Torsional levels of (Z)-1-chloro-1,3-butadiene

Let φ be the C–C–C–C dihedral angle of (Z)-1-chloro-1,3-butadiene (SMILES C=C/C=C\Cl). In cm⁻¹, on 2π-periodic functions,

H = −(d/dφ)F(d/dφ) + V, F = 1.58 + 0.13 cos φ + 0.34 cos 2φ + 0.08 cos 3φ,
V = 1408 + 438 cos φ − 753 cos 2φ + 235 cos 3φ + 33 cos 4φ + 15 cos 5φ.

V was fitted to MP2/def2-TZVP energies along a relaxed scan (rms error 2 cm⁻¹), and F to the inverse reduced moment of inertia; the rounded numbers define H. Let E₀ < E₁ < … be the levels whose states are even in φ. Bound the ground level E₀ and the spacings above it, and find what they prove about the shape of (Z)-1-chloro-1,3-butadiene. All claims are about this model, not about experiment.

Bounds, including derived ones, the tabulated min U and any figure marked "at least", are rounded outwards (lower ones down, upper ones up). Percentages come from the printed numbers.

Between 0° and 180°, V peaks at 0° (1376.0) and 93° (2199.1). The well at 20° has V = 1363.370 and V″ = 784.327, so its harmonic quantum is √(2·2.00591·784.327) = 56.094 and its harmonic ground level 1391.417. The well at 180° has V = 0.000 and V″ = 5412.00, so its harmonic quantum is √(2·1.71000·5412.00) = 136.048 and its harmonic ground level 68.024.

For any S(φ), Barta's inequality with exp S gives E₀ ≥ min U, where U = V − (FS′)′ − FS′². A cosine series S makes U a polynomial in cos φ, whose minimum is checked by Sturm's theorem.

S = −39.264 cos φ gives U ≈ 321.1285 + 363.3670 cos φ + 200.8671 cos 2φ + 203.4129 cos 3φ + 157.7590 cos 4φ + 45.8332 cos 5φ, with the minima 142 at 58°, 67.1481 at 157° and 67.1414 at 180°.

S = −38.44308 cos φ + 0.211905 cos 2φ gives a U with the minima 241 at 58°, 67.18710 at 169° and 67.18710 at 180°.

S = −39.62027 cos φ − 0.25995 cos 2φ − 0.07894 cos 3φ gives a U with the minima 67.18794 at 57°, 67.18747 at 169° and 67.18749 at 180°.

cosines in S | best min U found | distance to the upper bound 67.189917, relative to the zero-point energy 67.2 | time
1 | 67.141 | 0.073% | 100 ms
2 | 67.1870 | 0.0043% | 100 ms
3 | 67.1874 | 0.0037% | 200 ms
4 | 67.189902 | 2.2×10⁻⁵% | 300 ms

Excited levels need another argument. Keep cos mφ for m ≤ M. Within the omitted waves H ≥ 1.23m², and only the first 5 of them couple back, so a finite matrix bounds every level from below. That floor passes E₆ only from m ≈ √(1378/1.23) = 33.5. The upper ends are Ritz values, and the results after this table use M = 48. Rows that would repeat the one above are left out.

M | E₀ | E₆ | time
12 | [−67, 71] | [398, 1546] | 10 ms
18 | [66.94, 67.23] | [650, 1446] | 10 ms
24 | [67.18974, 67.19000] | [888, 1379] | 20 ms
30 | [67.189916, 67.189917] | [1236, 1379] | 30 ms
36 | [67.189916, 67.189917] | [1378.423613, 1378.423614] | 30 ms

In this table Barta's bound with 4 cosines is passed at M = 30. The lowest harmonic level, 68.024, is too high by at least 0.83.

With E₁ in [330.7436, 330.7437], the spacing E₁ − E₀ is 263.55 to 263.56. The same truncation works in the other sector, where the bounds are subtracted before rounding. Among sin mφ, the lowest level is 133.21 to 133.22 above E₀. E₀ is about 1308.8 below the lowest peak, at 0°.

Which levels belong to the well at 20°? A Ritz vector's residual, over the certified distance to the neighbouring levels, bounds the error in any probability (Davis–Kahan), here by 5×10⁻⁶. The weights from 0° to 93°, with its symmetric images, are:

level | energy | weight
E₀ | [67.189916, 67.189917] | ≤ 0.001
E₁ | [330.7436, 330.7437] | ≤ 0.001
E₂ | [582.6859, 582.6860] | ≤ 0.001
E₃ | [822.6932, 822.6933] | ≤ 0.001
E₄ | [1050.3744, 1050.3745] | ≤ 0.001
E₅ | [1265.2413, 1265.2414] | ≤ 0.001
E₆ | [1378.423613, 1378.423614] | ≥ 0.999

So E₆ is the first of these levels to lie mostly in that range, and it is below the well's rim, 2199.1. That conformer of (Z)-1-chloro-1,3-butadiene is 1311.2 to 1311.3 cm⁻¹ above the ground level. Against the well at 180°, the minima alone would say 1363.37, and the harmonic levels 1323.39.

Gaps and ratios use the printed bounds unless stated. Intermediate decimals and uncertified values are each rounded from full precision, but the harmonic levels and the differences between wells use the printed ones.